A local energy with a node for an octic potential in three dimensions

(a) A particle in three dimensions has H = −∇² + V with V = r⁸/2 (ħ²/2m = 1). E₀ < E₁ < … are its levels among radial states. Bound the excited level E₁.
(b) E₀ < E₁ < … are its levels with angular momentum ℓ = 1. The rest is as in (a).

Bounds are rounded outwards (lower ones down, upper ones up). Gaps and percentages come from the rounded numbers as printed.

(a) Here ∇²ψ = ψ″ + 2ψ′/r, with weight r².

Let ξ = P exp(−∫W dr) have one node. States that vanish at ξ's node form a subspace of codimension one, on which Barta's argument works on each side, so E₁ ≥ inf U with U = Hξ/ξ = V + div W − W² + (2WP′ − ∇²P)/P and div W = W′ + 2W/r. W is chosen to cancel the pole, and primes mean d/dr.

Take P = r² − 1/2 and W = 3r. Then
  2WP′ − ∇²P = 12r² − 6 = 12(r² − 1/2)
  V + div W − W² = r⁸/2 − 9r² + 9
  U = r⁸/2 − 9r² + 21
  U − 39/4 = r⁸/2 − 9r² + 45/4 = (r² − 5/3)²(r⁴/2 + 5r²/3 + 361/90) + (7/45)(r² − 5/6)² ≥ 0
so E₁ ≥ 39/4 = 9.75.

Take P = r² − 2/3 and W = 3r³/4 + 7r/4. Then
  2WP′ − ∇²P = 3r⁴ + 7r² − 6 = (3r² + 9)(r² − 2/3)
  V + div W − W² = r⁸/2 − 9r⁶/16 − 21r⁴/8 + 11r²/16 + 21/4
  U = r⁸/2 − 9r⁶/16 − 21r⁴/8 + 59r²/16 + 57/4
  U − 57/4 = r⁸/2 − 9r⁶/16 − 21r⁴/8 + 59r²/16 = r²(r² − 5/3)²(r²/2 + 227/336) + (3/7)r²(r² − 37/18)² ≥ 0
so E₁ ≥ 57/4 = 14.25.

Upper bound. The eigenvalues of H on any two-dimensional subspace, its Ritz values, lie above E₀ and E₁ in turn. Take φ = e^(−3r²/2) and the orthogonal χ = (r² − 1/2)φ. Matrix elements are taken as (g, Hh) = ∫(g′h′ + Vgh). Averaging over the normalized φ², ⟨rⁿ⁺²⟩/⟨rⁿ⟩ = (n + 3)/6, so ⟨r²⟩ = 1/2, ⟨r⁴⟩ = 5/12, ⟨r⁶⟩ = 35/72, ⟨r⁸⟩ = 35/48, ⟨r¹⁰⟩ = 385/288 and ⟨r¹²⟩ = 5005/1728. Then
  (φ, Hφ) = ⟨r⁸/2 + 9r²⟩ = 35/96 + 9/2 = 467/96
  (φ, Hχ) = ⟨r¹⁰/2 − r⁸/4 + 9r⁴ − 21r²/2⟩ = 385/576 − 35/192 + 15/4 − 21/4 = −73/72
  (χ, Hχ) = ⟨r¹²/2 − r¹⁰/2 + r⁸/8 + 9r⁶ − 21r⁴ + 49r²/4⟩ = 5005/3456 − 385/576 + 35/384 + 35/8 − 35/4 + 49/8 = 4529/1728
  ‖χ‖² = ⟨r⁴ − r² + 1/4⟩ = 5/12 − 1/2 + 1/4 = 1/6
The Ritz values solve (E − 467/96)(E − 4529/288) = 5329/864, so E₀ ≤ 2965/288 − √((391/72)² + 5329/864) < 4.33 and E₁ ≤ 2965/288 + √((391/72)² + 5329/864) < 16.27.

So 14.25 ≤ E₁ ≤ 16.27, a gap of 18% of the spacing E₁ − E₀ (11.0). Numerically (uncertified) E₁ ≈ 15.098. On the same scale the lower bounds 9.75 and 14.25 miss it by 49% and 7.7%, and the upper by 11%.

(b) Writing ψ = rYf(r), with Y a spherical harmonic, makes f a radial function in 5 dimensions, with ∇²f = f″ + 4f′/r and weight r⁴.

States that vanish at ξ's node form a subspace of codimension one, on which Barta's argument works on each side, so E₁ ≥ inf U with U = Hξ/ξ = V + div W − W² + (2WP′ − ∇²P)/P and div W = W′ + 4W/r.

Take P = r² − 1 and W = 5r/2. Then
  2WP′ − ∇²P = 10r² − 10 = 10(r² − 1)
  V + div W − W² = r⁸/2 − 25r²/4 + 25/2
  U = r⁸/2 − 25r²/4 + 45/2
  U − 125/8 = r⁸/2 − 25r²/4 + 55/8 = (r² − 3/2)²(r⁴/2 + 3r²/2 + 11/8) + 2(r² − 11/8)² ≥ 0
so E₁ ≥ 125/8 > 15.62.

Take P = r² − 15/16 and W = 3r³/4 + 377r/192. Then
  2WP′ − ∇²P = 3r⁴ + 377r²/48 − 10 = (3r² + 32/3)(r² − 15/16)
  V + div W − W² = r⁸/2 − 9r⁶/16 − 377r⁴/128 + 51407r²/36864 + 1885/192
  U = r⁸/2 − 9r⁶/16 − 377r⁴/128 + 161999r²/36864 + 1311/64
  U − 1311/64 = (1/2)r⁴(r² − 2)² + (23/16)r²(r² − 633/368)² + 3743r²/26496 ≥ 0
so E₁ ≥ 1311/64 > 20.48.

Upper bound. Take φ = √r·e^(−2r²) and the orthogonal χ = (r² − 3/4)φ. Averaging over the normalized φ², ⟨rⁿ⁺²⟩/⟨rⁿ⟩ = (n + 6)/8, so ⟨1/r²⟩ = 2, ⟨r²⟩ = 3/4, ⟨r⁴⟩ = 3/4, ⟨r⁶⟩ = 15/16, ⟨r⁸⟩ = 45/32, ⟨r¹⁰⟩ = 315/128 and ⟨r¹²⟩ = 315/64. Then
  (φ, Hφ) = ⟨r⁸/2 + 16r² − 4 + 1/(4r²)⟩ = 45/64 + 12 − 4 + 1/2 = 589/64
  (φ, Hχ) = ⟨r¹⁰/2 − 3r⁸/8 + 16r⁴ − 24r² + 17/4 − 3/(16r²)⟩ = 315/256 − 135/256 + 12 − 18 + 17/4 − 3/8 = −91/64
  (χ, Hχ) = ⟨r¹²/2 − 3r¹⁰/4 + 9r⁸/32 + 16r⁶ − 44r⁴ + 133r²/4 − 33/8 + 9/(64r²)⟩ = 315/128 − 945/512 + 405/1024 + 15 − 33 + 399/16 − 33/8 + 9/32 = 4203/1024
  ‖χ‖² = ⟨r⁴ − 3r²/2 + 9/16⟩ = 3/4 − 9/8 + 9/16 = 3/16
The Ritz values solve (E − 589/64)(E − 1401/64) = 8281/768, so E₀ ≤ 995/64 − √((203/32)² + 8281/768) < 8.41 and E₁ ≤ 995/64 + √((203/32)² + 8281/768) < 22.70.

So 20.48 ≤ E₁ ≤ 22.70, a gap of 16% of the spacing E₁ − E₀ (13.7). Numerically (uncertified) E₁ ≈ 21.925. On the same scale the lower bounds 15.62 and 20.48 miss it by 46% and 11%, and the upper by 5.7%.